Onsager's lower bound for Og¹⁶⁺

The oganesson ion Og¹⁶⁺ has 102 electrons and a fixed nucleus, with H = Σᵢ(−½∇ᵢ² − 118/rᵢ) + W (continuum, nonrelativistic, atomic units), where W sums 1/rᵢⱼ over 5151 pairs. Bound its lowest energy E by replacing W with a one-electron potential.

Bounds are rounded outwards (lower ones down, upper ones up). Gaps and percentages come from the printed numbers.

The Hartree–Fock determinant [Rn] 5f¹⁴ 6d² ³F gives E ≤ −46251. Its repulsion, 15912, is a spherical Hartree energy of 16548 less X = 636 for exchange and self-interaction. Dropping W leaves hydrogenic shells with 2, 8, 18, 32 and 42 electrons, so E ≥ −118²(2/2 + 8/8 + 18/18 + 32/32 + 42/50) ≥ −67393.

Smear each electron into a unit cloud ∝ exp(−|x − xᵢ|²/s²). By Newton's theorem two clouds repel by at most 1/rᵢⱼ, and the 102 clouds minus any screening charge σ have positive Coulomb energy, a square that we drop. If σ is a sum of Gaussians with charges q and radii a,

W ≥ Σᵢu(rᵢ) − D,  u(r) = Σq erf(r/√(a² + s²))/r − 1/(√(2π)s),  D = ΣΣqq′/√(π(a² + a′²)).

The electrons are now independent, so E is at least the sum of the 102 lowest levels of −½∇² − 118/r + u, less D. One Gaussian, with q = 80.7, a = 0.18 and s = 0.044, makes u = 80.7 erf(r/√0.034336)/r − 1/(0.044√(2π)) and D = 80.7²/(0.18√(2π)) ≤ 14433.94. Sturm counts bound the levels from below, per electron: 1s² −6480.68, 2s² −1272.06, 2p⁶ −1268.16, 3s² −354.25, 3p⁶ −347.04, 3d¹⁰ −331.82, 4s² −116.93, 4p⁶ −110.28, 4d¹⁰ −95.85, 4f¹⁴ −70.49, 5s² −62.53, 5p⁶ −59.59, 5d¹⁰ −53.70, 5f¹⁴ −44.98, 6s² −41.58, 6p⁶ −40.10, 6d² −37.17, so E ≥ −34111.70 − 14433.94 ≥ −48546.

Mean radii run from 0.013 to 1.1, so let each electron take, at each r, the allowed s that makes u largest. Each row refits the parameters (the first four rows start from the later ones), and its gap is measured from −46251.

Gaussians in σ | total charge | allowed widths | E ≥ | gap | gap/X | seconds
1 | 80.7 | 0.044 | −48546 | 2295 | 3.61 | 1
6 | 102.1 | 0.035 | −47598 | 1347 | 2.12 | 1
6 | 101.9 | 0.021, 0.076 | −47122 | 871 | 1.37 | 2
6 | 102.1 | 0.016, 0.041, 0.12 | −46995 | 744 | 1.17 | 2
1 | 79.2 | all | −48148 | 1897 | 2.98 | 0.7
2 | 94.6 | all | −47049 | 798 | 1.25 | 0.9
3 | 99.7 | all | −46893 | 642 | 1.01 | 2
4 | 101.2 | all | −46875 | 624 | 0.981 | 3
5 | 101.4 | all | −46872 | 621 | 0.976 | 3
6 | 101.8 | all | −46871 | 620 | 0.975 | 3

Of the first row's gap, more Gaussians alone remove 41%, free widths alone 17%, and both 73%.

With the single width 0.035, (q, a) = (0.8, 0.032), (4.1, 0.044), (12.9, 0.071), (33.1, 0.17), (35.1, 0.43), (16.1, 0.81) gives D ≤ 15805.80 and, per electron, the lower bounds 1s² −6363.76, 2s² −1193.12, 2p⁶ −1179.15, 3s² −337.47, 3p⁶ −325.24, 3d¹⁰ −297.67, 4s² −111.42, 4p⁶ −104.65, 4d¹⁰ −90.47, 4f¹⁴ −69.18, 5s² −43.88, 5p⁶ −40.74, 5d¹⁰ −34.59, 5f¹⁴ −26.31, 6s² −24.39, 6p⁶ −23.16, 6d² −20.92, so E ≥ −31791.72 − 15805.80 ≥ −47598.

The last row's (q, a) = (1.5, 0.012), (4.7, 0.031), (11.3, 0.071), (30.8, 0.16), (39.5, 0.42), (14, 0.83) gives D ≤ 16339.28 (the unrounded sum of self-energies near 74.8, 284, 717, 2365, 1482, 94.2 and cross terms near 239, 266, 325, 159, 28.5, 774, 1002, 497, 89.4, 2244, 1182, 214, 3054, 576, 671). At a few radii, with one term for each Gaussian and the smeared electron's self-energy last, adding the terms as rounded:

r | best s | u(r) | screened charge 118 − ru
0.01 | 0.0093 | 97 + 159 + 177 + 217 + 106 + 19 − 43 = 732 | 110.7
0.03 | 0.015 | 49 + 123 + 166 + 214 + 106 + 19 − 27 = 650 | 98.5
0.1 | 0.032 | 15.0 + 46.9 + 105.2 + 189.1 + 103.9 + 18.9 − 12.5 = 466.5 | 71.4
0.3 | 0.081 | 5.0 + 15.7 + 37.7 + 100.8 + 89.4 + 18.2 − 4.9 = 261.9 | 39.4
1 | 0.30 | 1.50 + 4.70 + 11.30 + 30.80 + 39.26 + 12.47 − 1.33 = 98.70 | 19.3
3 | 1.2 | 0.50 + 1.57 + 3.77 + 10.26 + 13.16 + 4.65 − 0.33 = 33.58 | 17.3

Its lowest levels, beside those of the bare nucleus:

subshell | electrons | −118²/2n² | level ≥ | running sum
1s | 2 | −6962 | −6242.99 | −12485.98
2s | 2 | −1741 | −1157.00 | −14799.98
2p | 6 | −1741 | −1131.16 | −21586.94
3s | 2 | −774 | −328.90 | −22244.74
3p | 6 | −774 | −315.02 | −24134.86
3d | 10 | −774 | −288.43 | −27019.16
4s | 2 | −435 | −105.56 | −27230.28
4p | 6 | −435 | −98.47 | −27821.10
4d | 10 | −435 | −84.90 | −28670.10
4f | 14 | −435 | −65.56 | −29587.94
5s | 2 | −278 | −36.37 | −29660.68
5p | 6 | −278 | −33.09 | −29859.22
5d | 10 | −278 | −27.00 | −30129.22
5f | 14 | −278 | −18.89 | −30393.68
6s | 2 | −193 | −15.33 | −30424.34
6p | 6 | −193 | −13.98 | −30508.22
6d | 2 | −193 | −11.58 | −30531.38

So E ≥ −30531.38 − 16339.28 ≥ −46871, and the gap of 620 is 1.3% of the upper bound's size and 3.9% of the repulsion. Deleting each Gaussian in turn, without refitting, costs 79, 372, 1106, 3656, 1983 and 108.

Evaluating each step in the determinant splits the gap (uncertified):

source | first row | last row
smearing | 855 | 269
square: clouds about their spherical mean | 526 | 344
square: that mean minus σ | 801 | 1
the rest: orbital relaxation, mesh and rounding | 113 | 6

The hole energy, u minus the potential of σ, stands in for exchange. Per electron:

orbital | ⟨r⟩ | s there | exchange | hole energy | ratio
1s | 0.013 | 0.010 | −41.9 | −63.4 | 1.5
2s | 0.053 | 0.021 | −17.9 | −30.8 | 1.7
2p | 0.045 | 0.019 | −17.9 | −34.2 | 1.9
3s | 0.13 | 0.039 | −9.60 | −17.3 | 1.8
3p | 0.12 | 0.037 | −9.48 | −18.2 | 1.9
3d | 0.10 | 0.032 | −9.38 | −19.2 | 2.0
4s | 0.26 | 0.070 | −5.32 | −9.71 | 1.8
4p | 0.26 | 0.070 | −5.17 | −9.95 | 1.9
4d | 0.25 | 0.068 | −4.92 | −10.2 | 2.1
4f | 0.23 | 0.062 | −4.60 | −10.4 | 2.3
5s | 0.51 | 0.13 | −2.91 | −5.35 | 1.8
5p | 0.52 | 0.14 | −2.75 | −5.31 | 1.9
5d | 0.54 | 0.14 | −2.44 | −5.11 | 2.1
5f | 0.58 | 0.15 | −1.93 | −4.67 | 2.4
6s | 0.97 | 0.29 | −1.16 | −2.51 | 2.2
6p | 1.0 | 0.30 | −1.00 | −2.39 | 2.4
6d | 1.1 | 0.35 | −0.888 | −2.14 | 2.4

Summed over the determinant's electrons, hole energies overshoot exchange by 43, 124, 166, 171, 85 and 14 in shells n = 1, 2, 3, 4, 5 and 6. The gap is 57 times the 6d orbital's binding energy, 10.8, far too coarse for ionization energies.